A one-dimensional cluster A₂BC with contact forces

The real line holds two bosons A of mass 9, one particle B of mass 4 and a fixed centre C. H = Σpᵢ²/2mᵢ + Σgᵢⱼδ(xᵢ − xⱼ) over six pairs (ħ = 1), where g(AA) = 2, g(AB) = 2, g(AC) = −2 and g(BC) = −3. Is A₂BC stable, and where is the bottom E of its spectrum?

Decimal bounds are rounded outwards (lower ones down, upper ones up). Percentages come from the printed bounds.

A pair of reduced mass μ has the cusp exp(−κ|x|), with κ = −μg: κ(AA) = −2 × 9/2 = −9, κ(AB) = −2 × 36/13 = −72/13, κ(AC) = 2 × 9 = 18 and κ(BC) = 3 × 4 = 12. So AC is bound at −½ × 18 × 2 = −18 and BC is bound at −½ × 12 × 3 = −18.

Share each particle's kinetic energy equally among its attractive pairs (one for A, one for B), which then have reduced masses μ(AC) = 9 and μ(BC) = 4. Dropping the AA and AB repulsion leaves E ≥ −Σμg²/2 = −54.

Barta: E is at least the least Hψ/ψ of any positive ψ. The product ψ of the six cusps cancels every δ, and decays in each gap at the rate a = Σκ of the pairs spanning it. With vᵢ = −∂ᵢ ln ψ/mᵢ, the six orderings up to reflection have
ordering | a | v | Hψ/ψ = −Σ½mv² | probability
AABC | 45/13, 324/13, 48 | −5/13, −31/13, −75/13, 0 | −225/338 − 8649/338 − 11250/169 = −15687/169 | 0.0060
AACB | 45/13, 324/13, 12/13 | −5/13, −31/13, 0, 3/13 | −225/338 − 8649/338 − 18/169 = −4455/169 | 0.3117
ABAC | 45/13, 201/13, 48 | −5/13, −3, −47/13, 0 | −225/338 − 18 − 19881/338 = −13095/169 | 0.0097
ABCA | 45/13, 201/13, 45/13 | −5/13, −3, 0, 5/13 | −225/338 − 18 − 225/338 = −3267/169 | 0.1340
ACAB | 45/13, 201/13, 12/13 | −5/13, 0, 21/13, 3/13 | −225/338 − 3969/338 − 18/169 = −2115/169 | 0.5024
BAAC | 12/13, 201/13, 48 | −3/13, −21/13, −47/13, 0 | −18/169 − 3969/338 − 19881/338 = −11943/169 | 0.0362
The least value, in AABC, proves E ≥ −15687/169 ≥ −92.8225. The probabilities go as 1/Πa, and averaging with their unrounded values gives E ≤ −20.9600.

The v need not be a gradient. Squaring ∂ᵢ + mᵢvᵢ proves E ≥ −max Σ½mv² whenever the separation speeds of two neighbours, before and after their exchange, add up to at least −2g: −4 for AA, −4 for AB, 4 for AC and 6 for BC. The centre C keeps v = 0. The optimum rounds to this, with v reversed and negated in mirror images.
ordering | v | Σ½mv²
AABC | 0, −0.85, −3.61, 0 | 29.31545
AACB | 0, −2, 0, 2.39 | 29.4242
ABAC | 0, −1.19, −2.43, 0 | 29.40425
ABCA | −0.22, −3, 0, 1.57 | 29.30985
ACAB | −1.5, 0, 2, 0.78 | 29.3418
BAAC | 0, −0.5, −2.5, 0 | 29.25
In ABCA, for instance, AB has −2.78 − 1.22 = −4 with BACA, BC has 3 + 3 = 6 with ACBA and CA has 1.57 + 2.43 = 4 with ABAC. Hence E ≥ −29.4242.

For an upper bound, let the rate in a gap depend freely on the two groups that it separates: a = 6.8 for A–ABC, 4.1 for B–A₂C, 41.8 for C–A₂B, 24.9 for A₂–BC and 18.7 for AB–AC.
ordering | probability, rounded to sum to 1 | v | Σ½mv² | contacts Σga
AABC | 0.0274 | −34/45, −181/90, −4.225, 0 | 56.47 | 13.6 + 49.8 − 125.4 = −62
AACB | 0.2793 | −34/45, −181/90, 0, 1.025 | 22.87 | 13.6 − 49.8 − 12.3 = −48.5
ABAC | 0.0365 | −34/45, −2.975, −77/30, 0 | 49.92 | 13.6 + 37.4 − 83.6 = −32.6
ABCA | 0.2243 | −34/45, −2.975, 0, 34/45 | 22.84 | 13.6 − 56.1 − 13.6 = −56.1
ACAB | 0.3720 | −34/45, 0, 73/45, 1.025 | 16.51 | −13.6 − 37.4 + 8.2 = −42.8
BAAC | 0.0605 | −1.025, −73/45, −77/30, 0 | 43.59 | 8.2 + 37.4 − 83.6 = −38
The unrounded entries give E ≤ −23.5791, and sums of 3, 8 and 24 such functions, with identical particles told apart and then symmetrized, give −24.1240, −24.7563 and −25.2011 (0.82 s).

Against E ≤ −25.2011, relative gaps are 114% for shared kinetic energy, 268% for Barta and 16% for the unrounded v, whose bound is −29.3490 (10 ms). Dropping the AA repulsion lowers that to −37.468. Dropping the AB repulsion lowers that to −42.589.

The same bound on the fragments gives thresholds of at least −25.9919 for A + ABC, at least −25.0001 for B + A₂C, −18 for AB + AC, −18 for A₂ + BC and 0 for C + A₂B. The upper bound is not below the value for A + ABC, so stability is left open.